Closed-walk bounds for the Γ-matrix Kitaev model on the square-kagome lattice with centred triangles, K = (1, 1, 1, 1)

Eight-level systems, each with seven anticommuting Hermitian matrices Γ that square to 1, sit on the infinite square-kagome lattice with centred triangles. Its 2D cell has ten sites (A1, A2, B1 to B4, C1 to C4), and B3(0,−1) is B3 shifted by (0,−1) cells. Each cell's 24 bonds form four symmetry classes:
class 1, K₁ = 1: A1–B1, A1–B2, A1–B3(0,−1), A1–B4(0,−1), A2–B1(1,0), A2–B2, A2–B3, A2–B4(1,0) (making a connected net)
class 2, K₂ = 1: B1–B2, B1–B4, B2–B3, B3–B4 (making squares)
class 3, K₃ = 1: A1–C1, A1–C2(0,−1), A2–C3(1,0), A2–C4 (spokes, making three-site paths)
class 4, K₄ = 1: B1–C1, B1–C3, B2–C1, B2–C4, B3–C2, B3–C4, B4–C2, B4–C3 (spokes, making octagons)
A site uses a different Γ for each of its bonds in H = Σ K ΓᵢΓⱼ. Bound the ground-state energy per site, e, without assuming a flux sector.

Bounds are rounded outwards (lower ones down, upper ones up). Gaps come from the printed bounds.

Kitaev's mapping turns H into free Majorana fermions with conserved bond signs uᵢⱼ = −uⱼᵢ = ±1. For the best signs, e = −⟨|ε|⟩/2, averaged over the eigenvalues ε of Mᵢⱼ = iKuᵢⱼ. Row sums show |ε| ≤ 6. The moments μₙ = ⟨εⁿ⟩ count closed walks, and odd loops cancel against their reverses. Let w₁, w₂, w₃ be the mean product of iu around these loops, from −1 (π flux) to 1:
w₁: A1–B1–B2–C1, eight squares a cell
w₂: A1–B1–C1–B2, four squares a cell
w₃: B1–B2–B3–B4, one square a cell
With ΣK² = 6 at A1, 6 at B1 and 3 at C1,
  μ₂ = 24/5
  μ₄ = 228/5 + (32/5)w₁ + (16/5)w₂ + (4/5)w₃
  μ₆ = 2592/5 + 144w₁ + 72w₂ + 24w₃ + (192/5)v
where −1 ≤ v ≤ 1 averages the 32 further loops a cell that 6 steps can trace.

Cauchy–Schwarz gives e ≥ −√μ₂/2 ≥ −1.0955. An even polynomial that touches t = |ε| from above at 2 and 3 uses more:
  1116 + 583t² − 32t⁴ + t⁶ − 1500t = (t − 2)²(t − 3)²(31 + 10t + t²) ≥ 0.
Averaging gives 1500⟨|ε|⟩ ≤ 14868/5 − (304/5)w₁ − (152/5)w₂ − (8/5)w₃ + (192/5)v, which is at most 15524/5, at w₁ = −1, w₂ = −1, w₃ = −1 and v = 1. So e ≥ −3881/3750 > −1.0350.

For a trial sector, take u = 1 along each bond as listed, but −1 on A2–B4(1,0), B1–C1, B2–C4 and B3–C2, repeated in every cell. Then w₁ = −1, w₂ = −1 and w₃ = −1, and this sector has μ₄ = 176/5 and μ₆ = 288. Hölder's inequality gives e ≤ −√(μ₂³/μ₄)/2 ≤ −0.8862, and polynomials under |ε| of degree 8 and 60 give −0.9404 and −0.9858. An uncertified band sum is −0.9860.

Any even polynomial above |ε| on [0, 6] bounds e from below once every loop is given its worst flux. A linear program picks one of each degree, and Sturm's theorem checks it. The last two columns describe the uncertified optimum, and like the gap they use the loop relations.
degree | loop types | e ≥ | with loop relations | relative gap to −0.9858 | touches at t | w₁, w₂, w₃
2 | 0 | −1.0955 | −1.0955 | 11% | 2.2 | –
4 | 3 | −1.0741 | −1.0741 | 9.0% | 2.1, 6.0 | −1, −1, −1
6 | 10 | −1.0299 | −1.0095 | 2.4% | 1.3, 3.0 | −0.94, −0.88, −0.88
8 | 45 | −1.0299 | −1.0061 | 2.1% | 1.2, 2.9, 6.0 | −0.97, −0.95, −0.95
10 | 132 | −1.0299 | −0.9951 | 0.94% | 0.9, 2.6, 3.3 | −0.97, −0.94, −0.94
The 2234 loop relations at degree 10 are among the linear inequalities that follow when two loops' signs fix that of a third.

The best lower bound is the table's entry for degree 10 with loop relations, from a separate polynomial that isn't printed. So −0.9951 ≤ e ≤ −0.9858. At degree 10 with the loop relations, w₁ ≥ −0.54 would force e ≥ −0.9857, so over 77% of those squares have π flux; and w₂ ≥ −0.24 would force e ≥ −0.9857, so over 62% of those squares have π flux; and w₃ ≥ 0.58 would force e ≥ −0.9857, so over 21% of those squares have π flux. The 0.0093 between the bounds is too wide for this energy argument to fix the sign of w₃.